Local energies for the spin-1/2 XXZ model on a graph of five sites and five bonds

The bonds ⟨ij⟩ are 1–2, 2–3, 2–4, 3–4, 4–5. H = Σ J [Δ SᵢᶻSⱼᶻ − SᵢˣSⱼˣ − SᵢʸSⱼʸ], in the sector whose total Sᶻ is N below its maximum. Enclose the lowest eigenvalue E₀ for
  (a) N = 2; J = 4 on 2–4 and 16 elsewhere; Δ = 1/2
  (b) N = 2; J = 4; Δ = 1
  (c) N = 2; J = 4; Δ = 2

Bounds are rounded outwards (lower ones down, upper ones up). Percentages come from the rounded numbers as printed.

(a) No off-diagonal element is positive, so by Perron–Frobenius some ground state is nonnegative and has every symmetry. Up to the site permutation (1 5)(2 4), the amplitudes (with their weights) are ψ₁ on ↓↓↑↑↑ (2), ψ₂ on ↓↑↓↑↑ (2), ψ₃ on ↓↑↑↓↑ (2), ψ₄ on ↓↑↑↑↓ (1), ψ₅ on ↑↓↓↑↑ (2), ψ₆ on ↑↓↑↓↑ (1). The weight w counts the configurations that share an amplitude. H is symmetric for the squared norm Σ wψ², and ⟨H⟩ = Σ wψ(Hψ)/Σ wψ². On the amplitudes, H acts as
  (Hψ)₁ = (7/2)ψ₁ − 8ψ₂ − 2ψ₃
  (Hψ)₂ = −8ψ₁ − (7/2)ψ₂ − 8ψ₃ − 8ψ₅
  (Hψ)₃ = −2ψ₁ − 8ψ₂ − (9/2)ψ₃ − 8ψ₄ − 8ψ₆
  (Hψ)₄ = −16ψ₃ + (1/2)ψ₄
  (Hψ)₅ = −8ψ₂ − (5/2)ψ₅ − 8ψ₆
  (Hψ)₆ = −16ψ₃ − 16ψ₅ − (15/2)ψ₆
The row sums are −13/2, −55/2, −61/2, −31/2, −37/2, −79/2, so E₀ ≥ −79/2 (Gershgorin).

For any positive ψ, the lowest level is a weighted average of the entry-by-entry ratios Hψ/ψ, as the overlap of ψ with that nonnegative ground state shows. So the least ratio is a lower bound (Barta), while ⟨H⟩ is an upper bound. ψ = (1, 2, 3, 2, 2, 4) gives Hψ = (−37/2, −55, −159/2, −47, −53, −110), with ratios −18.5, −27.5, −26.5, −23.5, −26.5, −27.5. The least gives E₀ ≥ −55/2 = −27.5, and ⟨H⟩ = (−37 − 220 − 477 − 94 − 212 − 440)/(2 + 8 + 18 + 4 + 8 + 16) = −185/7 ≤ −26.4285.

ψ = (3, 7, 10, 6, 7, 14) gives Hψ = (−131/2, −369/2, −267, −157, −371/2, −377), with ratios of about −21.83, −26.36, −26.7, −26.17, −26.5, −26.93. The least gives E₀ ≥ −377/14 ≥ −26.9286, and ⟨H⟩ = (−393 − 2583 − 5340 − 942 − 2597 − 5278)/(18 + 98 + 200 + 36 + 98 + 196) ≤ −26.5216.

ψ = (10, 27, 40, 24, 28, 57) gives Hψ = (−261, −1437/2, −1064, −628, −742, −3031/2), with ratios of about −26.1, −26.61, −26.6, −26.17, −26.5, −26.59. The least gives E₀ ≥ −479/18 ≥ −26.6112, and ⟨H⟩ = (−5220 − 38799 − 85120 − 15072 − 41552 − 172767/2)/(200 + 1458 + 3200 + 576 + 1568 + 3249) ≤ −26.5482.

Hence −26.6112 ≤ E₀ ≤ −26.5482, a gap of 0.33% of the trial energy's depth below the best unsymmetrized configuration (at −15/2). Numerically (uncertified) E₀ ≈ −26.5488, so the lower bound has over 99% of the slack.

(b) Now
  (Hψ)₁ = ψ₁ − 2ψ₂ − 2ψ₃
  (Hψ)₂ = −2ψ₁ − ψ₂ − 2ψ₃ − 2ψ₅
  (Hψ)₃ = −2ψ₁ − 2ψ₂ − 3ψ₃ − 2ψ₄ − 2ψ₆
  (Hψ)₄ = −4ψ₃ + ψ₄
  (Hψ)₅ = −2ψ₂ − 3ψ₅ − 2ψ₆
  (Hψ)₆ = −4ψ₃ − 4ψ₅ − 3ψ₆
The row sums are −3, −7, −11, −3, −7, −11, so E₀ ≥ −11.

ψ = (1, 1, 2, 1, 1, 2) gives Hψ = (−5, −9, −16, −7, −9, −18), with ratios −5, −9, −8, −7, −9, −9. The least gives E₀ ≥ −9, and ⟨H⟩ = (−10 − 18 − 64 − 7 − 18 − 36)/(2 + 2 + 8 + 1 + 2 + 4) = −153/19 ≤ −8.0526.

ψ = (5, 8, 14, 6, 10, 18) gives Hψ = (−39, −66, −116, −50, −82, −150), with ratios of about −7.8, −8.25, −8.29, −8.33, −8.2, −8.33. The least gives E₀ ≥ −25/3 ≥ −8.3334, and ⟨H⟩ = (−390 − 1056 − 3248 − 300 − 1640 − 2700)/(50 + 128 + 392 + 36 + 200 + 324) = −4667/565 ≤ −8.2601.

ψ = (20, 33, 58, 25, 41, 75) gives Hψ = (−162, −271, −480, −207, −339, −621), with ratios of about −8.1, −8.21, −8.28, −8.28, −8.27, −8.28. The least gives E₀ ≥ −8.28, and ⟨H⟩ = (−6480 − 17886 − 55680 − 5175 − 27798 − 46575)/(800 + 2178 + 6728 + 625 + 3362 + 5625) ≤ −8.2614.

Hence −8.28 ≤ E₀ ≤ −8.2614, a gap of 0.35% of the trial energy's depth below the best unsymmetrized configuration (at −3). Numerically E₀ ≈ −8.2616, so the lower bound has 99% of the slack.

(c) Now
  (Hψ)₁ = 2ψ₁ − 2ψ₂ − 2ψ₃
  (Hψ)₂ = −2ψ₁ − 2ψ₂ − 2ψ₃ − 2ψ₅
  (Hψ)₃ = −2ψ₁ − 2ψ₂ − 6ψ₃ − 2ψ₄ − 2ψ₆
  (Hψ)₄ = −4ψ₃ + 2ψ₄
  (Hψ)₅ = −2ψ₂ − 4ψ₅ − 2ψ₆
  (Hψ)₆ = −4ψ₃ − 4ψ₅ − 6ψ₆
The row sums are −2, −8, −14, −2, −8, −14, so E₀ ≥ −14.

ψ = (1, 2, 4, 2, 2, 5) gives Hψ = (−10, −18, −44, −12, −22, −54), with ratios −10, −9, −11, −6, −11, −10.8. The least gives E₀ ≥ −11, and ⟨H⟩ = (−20 − 72 − 352 − 24 − 88 − 270)/(2 + 8 + 32 + 4 + 8 + 25) = −826/79 ≤ −10.4556.

ψ = (3, 6, 13, 5, 7, 17) gives Hψ = (−32, −58, −140, −42, −74, −182), with ratios of about −10.67, −9.67, −10.77, −8.4, −10.57, −10.71. The least gives E₀ ≥ −140/13 ≥ −10.7693, and ⟨H⟩ = (−192 − 696 − 3640 − 210 − 1036 − 3094)/(18 + 72 + 338 + 25 + 98 + 289) = −739/70 ≤ −10.5571.

ψ = (15, 27, 66, 21, 35, 88) gives Hψ = (−156, −286, −698, −222, −370, −932), with ratios of about −10.4, −10.59, −10.58, −10.57, −10.57, −10.59. The least gives E₀ ≥ −286/27 ≥ −10.5926, and ⟨H⟩ = (−4680 − 15444 − 92136 − 4662 − 25900 − 82016)/(450 + 1458 + 8712 + 441 + 2450 + 7744) ≤ −10.5781.

Hence −10.5926 ≤ E₀ ≤ −10.5781, a gap of 0.32% of the trial energy's depth below the best unsymmetrized configuration (at −6). Numerically E₀ ≈ −10.5782, so the lower bound has over 99% of the slack.